Certified bond orders and spin correlations of a ring of 9 sites in the attractive Hubbard model

The nine sites have one orbital each, and the nine bonds are 1–2–…–9 and 1–9. The Hamiltonian is H = −t Σ hᵢⱼ + U Σ nᵢ↑nᵢ↓, where hᵢⱼ = Σσ (c†ᵢσ cⱼσ + h.c.) hops along a bond. Here t = −1 and U = −4, so energies are in units of |t|.

Consider the lowest state of this finite lattice model with nine electrons and total spin S = Sᶻ = 1/2, or the equal mixture if there are several. We bound its expectation values of four local operators X, such as h₁₂, n₁↑n₁↓ and S₁·S₂. A bond's order is ⟨hᵢⱼ⟩/2.

Bounds are rounded outwards (lower ones down, upper ones up). Ratios and percentages come from the printed numbers.

The one-electron levels are −1.879 (twice), −1 (twice), 0.347 (twice), 1.532 (twice) and 2, so nine free electrons leave an open shell, with one in the two orbitals at 0.347. A Lanczos vector of spin 1/2 over 15,876 determinants shows that the lowest doublet has ⟨H⟩ ≤ −22.3375, against −21.0494 for the best determinant found, a correlation energy of 1.2881. So that doublet's ⟨X⟩ lies between the least and greatest values over all moments that obey its ceiling on ⟨H⟩, make ⟨A†B⟩ a positive semidefinite matrix, and have ⟨A†Z⟩ = 0 for Z = Σnᵢ − 9 and the total Sᶻ − 1/2 and S⁺. They are also invariant under the 18 permutations of the sites that preserve H. A and B run over 1, cᵢσ, nᵢ, nᵢ↑nᵢ↓, cᵢ↑cᵢ↓ and the spins Sᵢ and the families below, together with adjoints, spin-rotated images and i ↔ j.

level | added | moments | ⟨H⟩ ≥ | room under the ceiling | room/correlation energy | seconds for all X
1 | nᵢ↓cᵢ↑ on the 9 sites | 59 | −23.4431 | 1.1056 | 86% | 0.5
2 | c†ⱼ↓cᵢ↑cᵢ↓ on the 9 bonds; nᵢcⱼ↑ on the 9 bonds | 185 | −22.9148 | 0.5773 | 45% | 1.7
3 | c†ᵢσ cⱼσ′ and cᵢσ cⱼσ′ on the 9 bonds; c†ₖ↓cᵢ↑cᵢ↓ on the 9 pairs i, k two bonds apart; nᵢcₖ↑ on the 9 pairs i, k two bonds apart; Sᶻᵢcⱼ↑ + S⁻ᵢcⱼ↓ on the 9 bonds | 606 | −22.7036 | 0.3661 | 28% | 14
4 | stationarity conditions, ⟨[H, A†B]⟩ = 0, true of any eigenstate, for A and B of the form cᵢ↑ or nᵢ↓cᵢ↑ | 606 | −22.7018 | 0.3643 | 28% | 15

Each end of each interval on ⟨X⟩ has its own verified certificate.

X | level 1 | level 2 | level 3 | level 4 | symmetry-averaged trial state
h₁₂ | [−1.22, −0.75] | [−1.19, −0.81] | [−1.158, −0.858] | [−1.089, −0.941] | −1.024
n₁↑n₁↓ | [0.316, 0.432] | [0.324, 0.416] | [0.331, 0.406] | [0.348, 0.386] | 0.364
S₁·S₂ | [−0.21, 0.17] | [−0.19, 0.16] | [−0.100, −0.030] | [−0.085, −0.047] | −0.060
S₁·S₃ | [−0.21, 0.17] | [−0.19, 0.16] | [−0.043, 0.045] | [−0.042, 0.045] | −0.002

Stationarity narrows the intervals by 1% for S₁·S₃ up to 51% for h₁₂.

A worse trial state raises the ceiling. At level 3 the interval for h₁₂ then grows like this:

ceiling raised by | room | interval | width/√room
0 | 0.3661 | [−1.158, −0.858] | 0.50
0.4 | 0.7661 | [−1.196, −0.765] | 0.49
1 | 1.3661 | [−1.225, −0.656] | 0.49
5 | 5.3661 | [−1.242, −0.148] | 0.47

From the first row to the third, the width goes as the room to the power 0.49, near the ½ expected if the least energy at fixed ⟨X⟩ is quadratic in ⟨X⟩.